Free energy of the lattice gas on the square lattice with second neighbours

The infinite square lattice with second neighbours has a site at each integer (x,y). Sites that differ by (1,0) or (0,1) share a bond of type 1, and those that differ by (1,−1) or (1,1) share a bond of type 2. Each site holds n = 0 or 1 particles. The Boltzmann weight has a factor (2/3)^(nᵢnⱼ) for each bond of type 1, 4^(nᵢnⱼ) for each bond of type 2 and (1/5)^nᵢ for each site. Bound κ = lim Z^(1/N), where Z sums these weights on a rectangle of N sites with free boundaries. The free energy per site is −kT ln κ.

Bounds are rounded outwards (lower ones down, upper ones up). Gaps and percentages come from the printed numbers.

Let λₙ and μₙ be the growth factors of Z per row on an open strip and on a cylinder, with rows of n sites. Building Z column by column instead uses a matrix S that is symmetric, because the weights are mirror symmetric. Rayleigh's principle for S, with half of a strip as trial vector, gives κ^(n−m) ≥ λₙ/λₘ for odd m < n, and tr Sⁿ gives κⁿ ≤ μₙ for even n (Calkin–Wilf).

Each growth factor is the top eigenvalue of a transfer matrix T. Rows equivalent under spatial symmetry form one class. Entry (i, j) sums the weights of all rows of class j that can follow one of class i.

Strip of 1, on 0, 1: 15T = [15 3; 15 2], so λ₁ = (17 + √349)/30 ≈ 1.1894.
Strip of 2, on 00, 01, 11: 675T = [675 270 18; 675 630 48; 675 720 128] maps (24, 37, 43) to (26964, 41574, 48344), so 26964/24 ≤ 675λ₂ ≤ 48344/43. Numerically, λ₂ ≈ 1.6646.
Cylinder of 2, joined both ways round, on 00, 01, 11: 2025T = [2025 810 36; 2025 6750 384; 2025 8640 4096] maps (8, 53, 123) to (63558, 421182, 977928), so 63558/8 ≤ 2025μ₂ ≤ 977928/123. Numerically, μ₂ ≈ 3.9247.
Strip of 3, on 000, 001, 010, 011, 101, 111: 30375T = [30375 12150 6075 1620 1215 108; 30375 10125 24300 5400 810 288; 30375 48600 4050 4320 19440 1152; 30375 40500 16200 14400 12960 3072; 30375 8100 97200 17280 540 768; 30375 32400 64800 46080 8640 8192] maps (9, 16, 27, 31, 44, 59) to (741852, 1311507, 2217573, 2556663, 3632127, 4833343), so 4833343/59 ≤ 30375λ₃ ≤ 3632127/44. Numerically, λ₃ ≈ 2.7078.
Cylinder of 3, on 000, 001, 011, 111: 91125T = [91125 54675 7290 216; 91125 157950 51840 2304; 91125 388800 224640 24576; 91125 583200 829440 262144] maps (1, 4, 17, 88) to (452763, 1806957, 7627893, 39593077), so 7627893/17 ≤ 91125μ₃ ≤ 452763. Numerically, μ₃ ≈ 4.9358.

Each eigenvalue lies between a Rayleigh quotient and the largest ratio (Tv)ᵢ/vᵢ of a positive vector (Collatz–Wielandt), and what follows uses those enclosures unrounded, or the exact values. The table skips some odd n, takes the best m, and gives the least gap so far in ln κ over the estimated entropy, Δ ≈ 0.22 per site.
n | m | κ ≥ | κ ≤ | gap/Δ | time
2 | 1 | 1.3995 | 1.9811 | 158% | <0.01 s
3 | 1 | 1.5088 | – | 124% | <0.01 s
4 | 3 | 1.7655 | 1.8822 | 29% | <0.01 s
5 | 3 | 1.7908 | – | 23% | <0.01 s
6 | 5 | 1.8341 | 1.8681 | 8.3% | <0.01 s
8 | 7 | 1.8468 | 1.8645 | 4.3% | <0.01 s
10 | 9 | 1.8528 | 1.8632 | 2.5% | <0.01 s
12 | 11 | 1.8565 | 1.8627 | 1.5% | 0.03 s
14 | 13 | 1.8588 | 1.8625 | 0.90% | 0.2 s
16 | 15 | 1.8602 | 1.8624 | 0.54% | 0.8 s

Parity matters here: μ₃^(1/3) = 1.703 is below κ.

Altogether 0.6206 ≤ ln κ ≤ 0.6219. Averaging each interaction independently, like Pauling, gives κ ≈ 6/5 × (107/108)² × 169/144 = 1.3824, whose logarithm lies 135% of Δ below the lower bound.